Temple's bound for an excited level of H₆⁵⁺ as a piece of the triangular lattice

Nuclei 1–6, each of charge 1, are fixed in the xy plane at (0,1), (1,0), (3,0), (3,2), (4,1) and (6,1), with x in units of 1.5 and y in units of 1.5√3. An electron in ℝ³, at distances r₁, …, r₆ from them, has H = −½Δ − 1/r₁ − … − 1/r₆ in atomic units. We enclose the lowest level E that transforms like z under Cs, about the centroid, from a trial function's mean ⟨H⟩ and variance σ².

Bounds are rounded outwards (lower ones down, upper ones up), and gaps come from the printed numbers. Each basis's ⟨H⟩ and Eckart's numerator are rounded up, and ρ and Eckart's denominator down.

The point group is Cs, and no two sites are equivalent. The distances, which the sums use unrounded, are
site | to 1 | to 2 | to 3 | to 4 | to 5 | to 6 | others' charge/distance, summed
1 | 0 | 3 | 5.20 | 5.20 | 6 | 9 | 0.996
2 | 3 | 0 | 3 | 6 | 5.20 | 7.94 | 1.15
3 | 5.20 | 3 | 0 | 5.20 | 3 | 5.20 | 1.24
4 | 5.20 | 6 | 5.20 | 0 | 3 | 5.20 | 1.08
5 | 6 | 5.20 | 3 | 3 | 0 | 3 | 1.36
6 | 9 | 7.94 | 5.20 | 5.20 | 3 | 0 | 0.955

All trial functions below have E's symmetry. If ρ is at most the next level of that symmetry, then ⟨(H−E)(H−ρ)⟩ ≥ 0, so E ≥ ⟨H⟩ − σ²/(ρ − ⟨H⟩) once ⟨H⟩ < ρ. Birman–Schwinger with N Sturmian shells on each of the 6 sites and a bounded tail certifies these floors under the first three such levels:
N | lowest | second | third | time
2 | −2.37 | −2.37 | −2.35 | 60 ms
4 | −1.38 | −1.30 | −1.22 | 50 ms
6 | −1.28 | −1.14 | −1.05 | 0.1 s
8 | −1.27 | −1.11 | −1.03 | 0.4 s
11 | −1.265 | −1.103 | −1.025 | 3.3 s
So take ρ = −1.11.

Now give each site Gaussians with exponents 0.008×2.5ʲ, j = 0–16 for p, 0–7 for d and 2–5 for f, and keep their combinations of that symmetry; the interval integrals take 38 s. Temple uses the Ritz vector, and Lehmann's bound is Temple's maximized over the basis, which grows in j or in angular momentum, whichever gives the smaller σ². The split is the percentage of σ² within 0.12 of a site, from 0.12 to 1.2, and beyond 1.2 (uncertified).
basis | size | ⟨H⟩ | σ² ≤ | split | Temple | Lehmann | its gap/(−E)
p, j≤4 | 30 | −1.241 | 0.0172 | <1/37/63 | −1.38 | −1.36 | 9.4%
pd, j≤4 | 90 | −1.2605 | 0.00905 | 1/61/38 | −1.321 | −1.318 | 4.5%
pd, j≤6 | 126 | −1.2619 | 0.00326 | 2/18/80 | −1.284 | −1.280 | 1.4%
pdf, j≤6 | 198 | −1.26401 | 0.000989 | 8/57/35 | −1.2705 | −1.2700 | 0.47%
pdf, j≤8 | 222 | −1.26402 | 0.000412 | 7/12/81 | −1.2667 | −1.2661 | 0.16%
pdf, j≤11 | 240 | −1.26402 | 0.000373 | 1/9/90 | −1.2665 | −1.2658 | 0.14%
pdf, j≤16 | 270 | −1.26402 | 0.000374 | 1/10/89 | −1.2665 | −1.2658 | 0.14%
In the last row Temple's bound is 0.000374/0.154 ≈ 0.0024 under ⟨H⟩, and doesn't beat the Sturmian floor −1.265.

Raising the top exponent from 2.0 to 12 divides σ² by 2.4 and lifts Temple's bound by 0.0038, while the unrounded ⟨H⟩ moves by 2×10⁻⁵.

Leaving out some of the 270 functions moves the two unrounded bounds as follows:
left out | ⟨H⟩ rises by | Lehmann falls by
j>8 | 1.7×10⁻⁷ | 0.00032
exponents up to 0.02 | 4.3×10⁻⁶ | 3.0×10⁻⁵
d | 0.0054 | 0.016
f | 0.0020 | 0.0093
those on {1} | 0.00027 | 0.00047
those on {2} | 0.00086 | 0.0011
those on {3} | 0.0033 | 0.013
those on {4} | 0.00075 | 0.0045
those on {5} | 0.0073 | 0.019
those on {6} | 0.00017 | 0.0019

The second level's floor from N = 4, −1.30, is under E itself and can't serve as ρ. With ρ = −1.14 from N = 6, Temple's last gap would be 0.0030 in place of 0.0024. Lehmann's method with two levels under ρ = −1.03 gives E ≥ −1.2652. Its floor for the second level of this symmetry is no better than the Sturmian one, which, with the second Ritz value, puts that level in [−1.1030, −1.1011], which is [0.1610, 0.1639] above E. By Eckart's inequality, at most (⟨H⟩ − E)/(ρ − E) ≤ 0.00098/0.155 ≤ 0.0064 of the last Ritz vector's squared norm lies outside the true state. Altogether −1.265 ≤ E ≤ −1.26402.